A moment bootstrap for the t–J model on the square-octagon lattice at n = 3/4

Spin-½ electrons move on an infinite two-dimensional lattice with sites A, B, C and D in each cell, and the operators c are projected so that no site is doubly occupied. Each cell's bonds, with the far end's cell offset in brackets, are of two types:
  α (in squares): A–B, A–D, B–C, C–D, with t = 1, J = 0.4
  β (between squares): A–C(1,0), B–D(0,1), with t = 1.5, J = 0.9
Each site has three bonds.

  H = Σ_bonds [−t T_ij + J(S_i·S_j − (1/4) n_i n_j)],

with T_ij = Σ_σ (c†_iσ c_jσ + h.c.), n_i = n_i↑ + n_i↓ and S_i the spin at i. There are n = 3/4 electrons per site, or 3 per cell, and e is the ground-state energy per site. Which families of operators raise the lower bound on e most?

Bounds on e are rounded outwards (lower ones down, upper ones up), and a tiny safety margin can shift even round values. Gaps and percentages come from the rounded bounds.

For any operators O_a, the matrix ⟨O_a† O_b⟩ is positive semidefinite. The expectation values (moments) of a ground state averaged over the symmetries of H obey this. So the least energy of all symmetric moments that do, and that have the given density, is a lower bound, which a sum of squares certifies. Sites are named by position, so B10 is site B of cell (1,0). The equation of motion
  [c↑(A00), H] = −[c↑(B00) + c↑(D00)] − 1.5 c↑(C10) − 0.1 [n(B00) + n(D00)] c↑(A00) + 0.2([S(B00) + S(D00)]·σ c(A00))↑ + 0.5 n(A00) [c↑(B00) + c↑(D00)] − (S(A00)·σ [c(B00) + c(D00)])↑ − 0.225 n(C10) c↑(A00) + 0.45(S(C10)·σ c(A00))↑ + 0.75 n(A00) c↑(C10) − 1.5(S(A00)·σ c(C10))↑
suggests which O to try, with σ the Pauli matrices.

Positive density matrices on single bonds, kept throughout, give e ≥ −1.3001. At that optimum the amplitudes g = ⟨c†_i↑ c_j↑⟩ around a site have Σg² = 3 × 0.125² ≈ 0.047, within Pauli's limit ⟨n↑⟩(1 − ⟨n↑⟩) = 0.375 × 0.625 ≈ 0.234. Operators are taken from windows: those of radius 0 to 4, counted in bonds, around the sites A00 B00 D01 hold 3, 8, 15, 26 and 39 sites. Taking as O every c_i and c†_i in the largest window gains nothing at this precision. That optimum has Σg² = 3 × 0.125² ≈ 0.047. The site is empty, spin up or spin down with probabilities 0.250, 0.375 and 0.375, and Cauchy–Schwarz limits Σg² to 0.250 × 0.375 ≈ 0.094.

Upper bounds come from trial states. Uncorrelated sites, filled at random, have energy −153/1280. A Fermi sea with one fixed spin direction on each site in a tripled cell (a net spin of 0.21 per site, densities that differ by up to 0.43 on equivalent sites) gives e ≤ −0.6860. Separate strips holding 11/12 of the bonds, in matrix-product states of bond dimension 120, give e ≤ −0.8910. A gap is the distance from a lower bound to −0.8910, relative to the energy −153/1280 + 0.8910 ≈ 0.7715 gained over the uncorrelated sites.

Each round now tries every remaining family and keeps the best. One-site operators fill the window of radius 3, and the others that of radius 2, which has 16 bonds. Here a pair i, j is a bond; a triple i, j, k is any three connected sites; l is two bonds from i; ñ_i = n_i − 2/3. Adjoints and all spin components are included. The 5-site ρ is the density matrix of the sites A00 B00 C00 D00 D01. Trials above a size limit were skipped. Each entry is the rise of the rounded lower bound, in percent of the distance 0.4091 from −1.3001 to the upper bound, and 0 stands for anything under 0.05.
family | new moments at first | round 1 | round 2 | round 3
{n_i, S_i, c†_i c_j} | 277 | 32.1 | 0.1 | not tried
c_i c_j | 58 | 0 | 1.5 | 0.4
ñ_i c_j | 222 | 3.9 | 2.5 | not tried
S_i c_j | 314 | 66.7 | kept | kept
S_i S_j | 84 | 11.6 | 0 | 0
ñ_i ñ_j c_k | 969 | 1.6 | not tried | not tried
c_i c_j c_k | 406 | 0 | 0 | not tried
c†_i c_l | 216 | 0 | 0 | 0
S_i c_l | 577 | 0 | 4.8 | kept
S_i S_l | 166 | 0 | 0 | 0
5-site ρ | 294 | 61.1 | 3.8 | not tried
Once S_i c_j is in, the gain from S_i c_l grows from 0% to 4.8%. Once S_i c_j is in, the gain from c_i c_j grows from 0% to 1.5%. Most of what 5-site ρ offered in round 1 is also supplied by S_i c_j. Most of what {n_i, S_i, c†_i c_j} offered in round 1 is also supplied by S_i c_j.

In the ladder each row adds to those above it. The last columns are some uncertified means at one optimum. Sums and limits use their unrounded values.
added | moments | largest matrix | seconds for this solve alone | lower bound | gap | T_ij on α | S_i·S_j on α | n_i n_j on α | T_ij on β | S_i·S_j on β | Σg² | its Cauchy–Schwarz limit
bonds only | 7 | 2 | <0.1 | −1.3001 | 53% | 0.500 | −0.375 | 0.500 | 0.500 | −0.375 | 0.047 | 0.094
c_i | 59 | 39 | <0.1 | −1.3001 | 53% | 0.500 | −0.375 | 0.500 | 0.500 | −0.375 | 0.047 | 0.094
S_i c_j | 373 | 71 | 0.4 | −1.0274 | 18% | 0.382 | −0.166 | 0.500 | 0.457 | −0.287 | 0.031 | 0.094
S_i c_l | 1390 | 115 | 3 | −1.0076 | 15% | 0.374 | −0.142 | 0.520 | 0.453 | −0.287 | 0.030 | 0.094
c_i c_j | 1444 | 115 | 4 | −1.0059 | 15% | 0.368 | −0.146 | 0.540 | 0.450 | −0.291 | 0.030 | 0.094
A spin with three neighbours has Σ_j S_i·S_j ≥ −1.25. In the row 'c_i', a site holds a spin with probability 0.750, which allows −0.938, yet the sum is −1.125. The later rows respect this to 0.01.

From the bound −1.0059 after round 3, leaving out S_i c_j costs 0.2942; c_i costs 0.1987; S_i c_l costs 0.0153; c_i c_j costs 0.0017.

The gap 0.1149 of the best bound splits among the terms of H by the difference of their uncertified means:
term | coefficient per site | mean in the bound | in the best trial state | part of the gap
T_ij on α bonds | −1 | 0.368 | 0.270 | 0.098
S_i·S_j on α bonds | 0.4 | −0.146 | −0.087 | 0.024
S_i·S_j on β bonds | 0.45 | −0.291 | −0.302 | −0.005
Three smaller terms, not listed, make up −0.002.

Result: −1.0059 ≤ e ≤ −0.8910, a gap of 15%. The best mean-field energy found, −0.6860, is too high by 0.2050 to 0.3199.